Ternary alloy on the centred rectangular lattice: how to share the energy among clusters

The infinite centred rectangular lattice consists of the integer points (x, y) with x + y even, with metric R² = x² + 2y². Each site holds an atom X, Y or Z. An X or Y has the energy −μ, and a pair of them has V, labelled by its symmetry class and species. Z has no energy.

class | R² | example | pairs per site
1 | 3 | (0,0) to (1,1) | 2
2 | 4 | (0,0) to (2,0) | 1

Bound the ground-state energy per site, E₀, for (V₁_XX, V₁_YY, V₁_XY, V₂_XX, V₂_YY, V₂_XY, μ_X, μ_Y) = (5, 4, 1, 2, 3, −4, 4, 11), (3, 3, 1, −2, 1, 2, 2, 5) and (3, 3, −1, 1, 3, −3, 1, 1).

With θ and P the fractions of sites and of ordered pairs that hold those species, the energy per site is E = 2V₁_XX P₁_XX + 2V₁_YY P₁_YY + 4V₁_XY P₁_XY + V₂_XX P₂_XX + V₂_YY P₂_YY + 2V₂_XY P₂_XY − μ_X θ_X − μ_Y θ_Y. If a cluster's energy ε averages to E over its symmetry images, then E₀ ≥ min ε. Equal shares divide each coefficient by the number of such terms in the cluster. Optimized shares, from a linear program, move weight between terms that are congruent under the lattice's symmetries. Consistent marginals also allow differences of congruent products that are not in H, which average to zero too. Every bound is checked exactly on all states. The clusters need not be nested, and a site's letter also stands for its value.

sites | cluster | terms in θ_X, θ_Y, P₁_XX, P₁_YY, P₁_XY, P₂_XX, P₂_YY, P₂_XY | states up to symmetry
4 | a (1,−1), b (0,0), c (2,0), d (1,1) | 4, 4, 4, 4, 8, 1, 1, 2 | 36
5 | a (0,0), b (2,0), c (1,1), d (0,2), e (2,2) | 5, 5, 4, 4, 8, 2, 2, 4 | 81
6 | a (0,0), b (2,0), c (−1,1), d (3,1), e (0,2), f (2,2) | 6, 6, 4, 4, 8, 2, 2, 4 | 216
7 | a (0,0), b (2,0), c (−1,1), d (1,1), e (3,1), f (0,2), g (2,2) | 7, 7, 8, 8, 16, 4, 4, 8 | 648

The 4-site cluster can be checked by hand. The table below lists its states up to symmetry, with their sums of the terms in θ_X, θ_Y, P₁_XX, P₁_YY, P₁_XY, P₂_XX, P₂_YY, P₂_XY, and their energies.
For (5, 4, 1, 2, 3, −4, 4, 11), equal shares for (θ_X, θ_Y, P₁_XX, P₁_YY, P₁_XY, P₂_XX, P₂_YY, P₂_XY) are (−1, −11/4, 5/2, 2, 1/2, 2, 3, −4), which gives ε₁ ≥ −33/4. Adding −(6/7)(aˣ + dˣ) + (6/7)(bˣ + cˣ) − (13/28)(aʸ + dʸ) + (13/28)(bʸ + cʸ) + (5/7)(aʸbˣ + aʸcˣ + bˣdʸ + cˣdʸ) − (5/7)(aˣbʸ + aˣcʸ + bʸdˣ + cʸdˣ) (aˣ is 1 if a holds X, and otherwise 0), which averages to 0, gives ε₁′ ≥ −45/7.
For (3, 3, 1, −2, 1, 2, 2, 5), equal shares are (−1/2, −5/4, 3/2, 3/2, 1/2, −2, 1, 2), which gives ε₂ ≥ −7/2. Adding −(3/8)(aˣ + dˣ) + (3/8)(bˣ + cˣ) + (1/8)(aʸ + dʸ) − (1/8)(bʸ + cʸ) + (1/16)(aʸbˣ + aʸcˣ + bˣdʸ + cˣdʸ) − (1/16)(aˣbʸ + aˣcʸ + bʸdˣ + cʸdˣ), which averages to 0, gives ε₂′ ≥ −9/4.
For (3, 3, −1, 1, 3, −3, 1, 1), equal shares are (−1/4, −1/4, 3/2, 3/2, −1/2, 1, 3, −3), which gives ε₃ ≥ −7/2. Adding −(7/12)(aˣ + dˣ) + (7/12)(bˣ + cˣ) − (7/12)(aʸ + dʸ) + (7/12)(bʸ + cʸ), which averages to 0, gives ε₃′ ≥ −7/3.

abcd | sums of its terms | 4ε₁ | 14ε₁′ | 4ε₂ | 16ε₂′ | 4ε₃ | 6ε₃′
ZZZZ | 0, 0, 0, 0, 0, 0, 0, 0 | 0 | 0 | 0 | 0 | 0 | 0
ZZZX | 1, 0, 0, 0, 0, 0, 0, 0 | −4 | −26 | −2 | −14 | −1 | −5
ZZZY | 0, 1, 0, 0, 0, 0, 0, 0 | −11 | −45 | −5 | −18 | −1 | −5
ZZXZ | 1, 0, 0, 0, 0, 0, 0, 0 | −4 | −2 | −2 | −2 | −1 | 2
ZZXX | 2, 0, 1, 0, 0, 0, 0, 0 | 2 | 7 | 2 | 8 | 4 | 6
ZZXY | 1, 1, 0, 0, 1, 0, 0, 0 | −13 | −30 | −5 | −11 | −4 | −6
ZZYZ | 0, 1, 0, 0, 0, 0, 0, 0 | −11 | −32 | −5 | −22 | −1 | 2
ZZYX | 1, 1, 0, 0, 1, 0, 0, 0 | −13 | −61 | −5 | −29 | −4 | −6
ZZYY | 0, 2, 0, 1, 0, 0, 0, 0 | −14 | −49 | −4 | −16 | 4 | 6
ZXXZ | 2, 0, 0, 0, 0, 1, 0, 0 | 0 | 24 | −12 | −36 | 2 | 10
ZXXX | 3, 0, 2, 0, 0, 1, 0, 0 | 16 | 68 | −2 | −2 | 13 | 23
ZXXY | 2, 1, 0, 0, 2, 1, 0, 0 | −7 | 13 | −13 | −36 | −3 | −1
ZXYZ | 1, 1, 0, 0, 0, 0, 0, 1 | −31 | −90 | 1 | 8 | −14 | −14
ZXYX | 2, 1, 1, 0, 1, 0, 0, 1 | −23 | −84 | 7 | 25 | −11 | −13
ZXYY | 1, 2, 0, 1, 1, 0, 0, 1 | −32 | −90 | 4 | 23 | −11 | −13
ZYYZ | 0, 2, 0, 0, 0, 0, 1, 0 | −10 | −22 | −6 | −28 | 10 | 22
ZYYX | 1, 2, 0, 0, 2, 0, 1, 0 | −10 | −54 | −4 | −28 | 5 | 11
ZYYY | 0, 3, 0, 2, 0, 0, 1, 0 | −5 | −11 | 1 | 2 | 21 | 35
XZZX | 2, 0, 0, 0, 0, 0, 0, 0 | −8 | −52 | −4 | −28 | −2 | −10
XZZY | 1, 1, 0, 0, 0, 0, 0, 0 | −15 | −71 | −7 | −32 | −2 | −10
XZXX | 3, 0, 2, 0, 0, 0, 0, 0 | 8 | 16 | 6 | 18 | 9 | 10
XZXY | 2, 1, 1, 0, 1, 0, 0, 0 | −7 | −21 | −1 | −1 | 1 | −2
XZYX | 2, 1, 0, 0, 2, 0, 0, 0 | −15 | −90 | −5 | −36 | −7 | −14
XZYY | 1, 2, 0, 1, 1, 0, 0, 0 | −16 | −78 | −4 | −23 | 1 | −2
XXXX | 4, 0, 4, 0, 0, 1, 0, 0 | 32 | 112 | 8 | 32 | 24 | 36
XXXY | 3, 1, 2, 0, 2, 1, 0, 0 | 9 | 57 | −3 | −2 | 8 | 12
XXYX | 3, 1, 2, 0, 2, 0, 0, 1 | −15 | −78 | 13 | 42 | −8 | −12
XXYY | 2, 2, 1, 1, 2, 0, 0, 1 | −24 | −84 | 10 | 40 | −8 | −12
XYYX | 2, 2, 0, 0, 4, 0, 1, 0 | −10 | −86 | −2 | −28 | 0 | 0
XYYY | 1, 3, 0, 2, 2, 0, 1, 0 | −5 | −43 | 3 | 2 | 16 | 24
YZZY | 0, 2, 0, 0, 0, 0, 0, 0 | −22 | −90 | −10 | −36 | −2 | −10
YZXY | 1, 2, 0, 0, 2, 0, 0, 0 | −22 | −58 | −8 | −20 | −7 | −14
YZYY | 0, 3, 0, 2, 0, 0, 0, 0 | −17 | −66 | −3 | −10 | 9 | 10
YXXY | 2, 2, 0, 0, 4, 1, 0, 0 | −14 | 2 | −14 | −36 | −8 | −12
YXYY | 1, 3, 0, 2, 2, 0, 0, 1 | −33 | −90 | 7 | 38 | −8 | −12
YYYY | 0, 4, 0, 4, 0, 0, 1, 0 | 0 | 0 | 8 | 32 | 32 | 48

For (5, 4, 1, 2, 3, −4, 4, 11), take species X where x ≡ 0, 3 mod 7; species Z for 4, 6; otherwise species Y (7-site cell). Its moments (θ_X, θ_Y, P₁_XX, P₁_YY, P₁_XY, P₂_XX, P₂_YY, P₂_XY) are (2/7, 3/7, 0, 1/7, 1/7, 0, 0, 2/7), so E₀ ≤ −45/7. The table gives a lowest state of each cluster under equal shares, and its lower bounds. Gaps, in brackets, are relative to the ordering energy (a uniformly random configuration’s energy minus this one’s), −26/9 + 45/7 = 223/63. Consistent marginals gain nothing over optimized shares on these clusters.

sites | lowest state | equal | optimized
4 | YXYY | −33/4 (51%) | −45/7
5 | XYZXY | −10 (101%) | −45/7
6 | XYYZXY | −59/6 (96%) | −19/2 (87%)
7 | XYYZXXY | −52/7 (28%) | −45/7

So E₀ = −45/7. On 4 sites equal shares pick YXYY, which, averaged over the cluster's symmetries, gives ⟨aˣbʸ⟩ = 0 but ⟨aʸbˣ⟩ = 1/2, although these are congruent.

For (3, 3, 1, −2, 1, 2, 2, 5), take species Y at (0,0); species Z at (0,2); otherwise species X, with periods (2,2), (2,−2) (4-site cell). Its moments are (1/2, 1/4, 0, 0, 1/4, 1/2, 0, 0), so E₀ ≤ −9/4. Gaps, in brackets, are relative to the ordering energy, −2/9 + 9/4 = 73/36. Consistent marginals gain nothing over optimized shares on these clusters.

sites | lowest state | equal | optimized
4 | YXXY | −7/2 (62%) | −9/4
5 | XXZXX | −18/5 (67%) | −9/4
6 | XXZZXX | −10/3 (53%) | −5/2 (12%)
7 | XXYZYXX | −18/7 (16%) | −9/4

So E₀ = −9/4. On 4 sites equal shares pick YXXY, which gives ⟨bˣ⟩ = 1 but ⟨aˣ⟩ = 0.

For (3, 3, −1, 1, 3, −3, 1, 1), take species Y where x ≡ 0 mod 3; species X for 1; otherwise species Z (3-site cell). Its moments are (1/3, 1/3, 0, 0, 1/6, 0, 0, 1/6), so E₀ ≤ −7/3. Gaps, in brackets, are relative to the ordering energy, 7/3. Consistent marginals gain nothing over optimized shares on these clusters. An entry “same” repeats the bound to its left.

sites | lowest state | equal | optimized
4 | ZXYZ | −7/2 (50%) | −7/3
5 | XYZXY | −19/5 (63%) | −7/3
6 | XYYXXY | −6 (157%) | same
7 | XYYZXXY | −47/14 (44%) | −7/3

So E₀ = −7/3. On 4 sites equal shares pick ZXYZ, which gives ⟨bʸ⟩ = 1/2 but ⟨aʸ⟩ = 0.

The linear programs for the two largest clusters took 0.08 s on 6 sites and 0.2 s on 7 sites.